Barta and Temple with polynomials for a quadratic-plus-quartic potential in a ball

(a) A particle in the unit ball, with ψ = 0 on the boundary, has H = −∇² + V with V = 20r⁴ − 2r² (ħ²/2m = 1). E₀ is its lowest energy. Enclose E₀.
(b) As in (a), with V = 20r⁴ − 8r².
(c) As in (a), with V = 20r⁴ − 20r².

Bounds are rounded outwards (lower ones down, upper ones up), the second level without V is rounded down, and energy variances are rounded up. Gaps and percentages come from the rounded numbers as printed.

(a) The ground state has no node, so work among radial states. Here ∇²ψ = ψ″ + 2ψ′/r, with weight r².

If ψ > 0 inside, Barta's inequality gives E₀ ≥ inf U, where U = Hψ/ψ.

For ψ = (1 − r²)(1 − 3r²/7) = 1 − 10r²/7 + 3r⁴/7, Hψ = 60/7 − 74r²/7 + 160r⁴/7 − 206r⁶/7 + 60r⁸/7, and
  (7 − 3r²)(U − 60/7) = 82r²/7 + 146r⁴ − 60r⁶ = r⁴(146 − 60r²) + 82r²/7 ≥ 0
so E₀ ≥ 60/7 > 8.571.

For ψ = (1 − r²)(1 − 39r²/40 + 7r⁴/20) = 1 − 79r²/40 + 53r⁴/40 − 7r⁶/20, Hψ = 237/20 − 57r²/2 + 773r⁴/20 − 843r⁶/20 + 136r⁸/5 − 7r¹⁰, and
  (1 − r)(1 + r)(40 − 39r² + 14r⁴)(U − 45/4) = 24 − 1005r²/4 + 3799r⁴/4 − 3057r⁶/2 + 1088r⁸ − 280r¹⁰ = (r² − 1/4)²[(r² − 3/4)²(1943/6 − 280r²) + (1225/6)(r² − 27/28)²] + (3/4 − 7r²/16) ≥ 0
so E₀ ≥ 45/4 = 11.25.

Without V the second level of this sector is 4π² > 39. As
  V + 1/8 = 1/8 − 2r² + 20r⁴ = 8(r² − 1/8)² + 12r⁴ ≥ 0
H's second level is E₁ ≥ 39 − 1/8 > 38 = ρ. If E₁ ≥ ρ, then (H − E₀)(H − ρ) ≥ 0, so a state of mean energy η < ρ and variance σ² gives Temple's bounds η − σ²/(ρ − η) ≤ E₀ ≤ η.

For ψ = 1 − 3r²/2 + r⁴/2, (H − 12)ψ = −3 + 6r² + 17r⁴ − 31r⁶ + 10r⁸. Averaging over the normalized measure, ⟨rⁿ⟩ = 3/(n + 3). Then
  ‖ψ‖² = ⟨1 − 3r² + 13r⁴/4 − 3r⁶/2 + r⁸/4⟩ = 1 − 9/5 + 39/28 − 1/2 + 3/44 = 62/385
  (ψ, (H − 12)ψ) = ⟨−3 + 21r²/2 + 13r⁴/2 − 107r⁶/2 + 65r⁸ − 61r¹⁰/2 + 5r¹²⟩ = −3 + 63/10 + 39/14 − 107/6 + 195/11 − 183/26 + 1 = −883/15015
  ‖(H − 12)ψ‖² = ⟨9 − 36r² − 66r⁴ + 390r⁶ − 143r⁸ − 934r¹⁰ + 1301r¹² − 620r¹⁴ + 100r¹⁶⟩ = 9 − 108/5 − 198/7 + 130 − 39 − 2802/13 + 1301/5 − 1860/17 + 300/19 = 169529/146965
so η = 12 + (−883/15015)/(62/385) = 28133/2418 and σ² = (169529/146965)/(62/385) − (883/2418)² < 7.03. Thus E₀ ≥ 28133/2418 − 7.03/(38 − 28133/2418) > 11.368.

So 11.368 ≤ E₀ ≤ 11.635, a gap of 2.7% of the kinetic energy (10.0). Numerically (uncertified) E₀ ≈ 11.4457. On the same scale the lower bounds 8.571, 11.250 and 11.368 miss it by 29%, 2.0% and 0.78%, and the upper by 1.9%.

(b) For ψ = (1 − r²)(1 − 3r²/7) = 1 − 10r²/7 + 3r⁴/7, Hψ = 60/7 − 116r²/7 + 220r⁴/7 − 32r⁶ + 60r⁸/7, and
  (7 − 3r²)(U − 25/3) = 5/3 − 31r² + 164r⁴ − 60r⁶ = (r² − 1/10)²(152 − 60r²) + 11/75 ≥ 0
so E₀ ≥ 25/3 > 8.333.

For ψ = (1 − r²)(1 − 4r²/5 + r⁴/4) = 1 − 9r²/5 + 21r⁴/20 − r⁶/4, Hψ = 54/5 − 29r² + 449r⁴/10 − 222r⁶/5 + 23r⁸ − 5r¹⁰, and
  (1 − r)(1 + r)(20 − 16r² + 5r⁴)(U − 37/4) = 31 − 247r² + 2815r⁴/4 − 3367r⁶/4 + 460r⁸ − 100r¹⁰ = (r² − 1/3)²[(1 − r²)[100(r² − 22/15)² + 2159/36] + 109/54] + 205/972 + 289r²/324 + 4r⁴ ≥ 0
so E₀ ≥ 37/4 = 9.25.

As
  V + 4/5 = 4/5 − 8r² + 20r⁴ = 20(r² − 1/5)² ≥ 0
H's second level is E₁ ≥ 39 − 4/5 > 38 = ρ.

For ψ = 1 − 3r²/2 + r⁴/2, (H − 10)ψ = −1 − 3r² + 27r⁴ − 34r⁶ + 10r⁸. Averaging over the normalized measure, ⟨rⁿ⟩ = 3/(n + 3). Then
  ‖ψ‖² = ⟨1 − 3r² + 13r⁴/4 − 3r⁶/2 + r⁸/4⟩ = 1 − 9/5 + 39/28 − 1/2 + 3/44 = 62/385
  (ψ, (H − 10)ψ) = ⟨−1 − 3r²/2 + 31r⁴ − 76r⁶ + 149r⁸/2 − 32r¹⁰ + 5r¹²⟩ = −1 − 9/10 + 93/7 − 76/3 + 447/22 − 96/13 + 1 = −211/15015
  ‖(H − 10)ψ‖² = ⟨1 + 6r² − 45r⁴ − 94r⁶ + 913r⁸ − 1896r¹⁰ + 1696r¹² − 680r¹⁴ + 100r¹⁶⟩ = 1 + 18/5 − 135/7 − 94/3 + 249 − 5688/13 + 1696/5 − 120 + 300/19 = 11203/25935
so η = 10 + (−211/15015)/(62/385) = 23969/2418 and σ² = (11203/25935)/(62/385) − (211/2418)² < 2.68. Thus E₀ ≥ 23969/2418 − 2.68/(38 − 23969/2418) > 9.817.

So 9.817 ≤ E₀ ≤ 9.913, a gap of 0.97% of the kinetic energy (9.90). Numerically (uncertified) E₀ ≈ 9.8525. On the same scale the lower bounds 8.333, 9.250 and 9.817 miss it by 15%, 6.1% and 0.36%, and the upper by 0.61%.

(c) For ψ = (1 − r²)(1 − 3r²/7) = 1 − 10r²/7 + 3r⁴/7, Hψ = 60/7 − 200r²/7 + 340r⁴/7 − 260r⁶/7 + 60r⁸/7, and
  (7 − 3r²)(U − 11/2) = 43/2 − 247r²/2 + 200r⁴ − 60r⁶ = (r² − 3/8)²(1221/8 − 60r²) + (19/8)(r² − 1/8)² ≥ 0
so E₀ ≥ 11/2 = 5.5.

As
  V + 5 = 5 − 20r² + 20r⁴ = 20(r² − 1/2)² ≥ 0
H's second level is E₁ ≥ 39 − 5 = 34 = ρ.

For ψ = 1 − 3r²/2 + r⁴/2, (H − 6)ψ = 3 − 21r² + 47r⁴ − 40r⁶ + 10r⁸. Averaging over the normalized measure, ⟨rⁿ⟩ = 3/(n + 3). Then
  ‖ψ‖² = ⟨1 − 3r² + 13r⁴/4 − 3r⁶/2 + r⁸/4⟩ = 1 − 9/5 + 39/28 − 1/2 + 3/44 = 62/385
  (ψ, (H − 6)ψ) = ⟨3 − 51r²/2 + 80r⁴ − 121r⁶ + 187r⁸/2 − 35r¹⁰ + 5r¹²⟩ = 3 − 153/10 + 240/7 − 121/3 + 51/2 − 105/13 + 1 = 103/1365
  ‖(H − 6)ψ‖² = ⟨9 − 126r² + 723r⁴ − 2214r⁶ + 3949r⁸ − 4180r¹⁰ + 2540r¹² − 800r¹⁴ + 100r¹⁶⟩ = 9 − 378/5 + 2169/7 − 738 + 1077 − 12540/13 + 508 − 2400/17 + 300/19 = 37441/146965
so η = 6 + (103/1365)/(62/385) = 15641/2418 and σ² = (37441/146965)/(62/385) − (1133/2418)² < 1.37. Thus E₀ ≥ 15641/2418 − 1.37/(34 − 15641/2418) > 6.418.

So 6.418 ≤ E₀ ≤ 6.469, a gap of 0.51% of the kinetic energy (9.92). Numerically (uncertified) E₀ ≈ 6.4418. On the same scale the lower bounds 5.500 and 6.418 miss it by 9.5% and 0.24%, and the upper by 0.27%.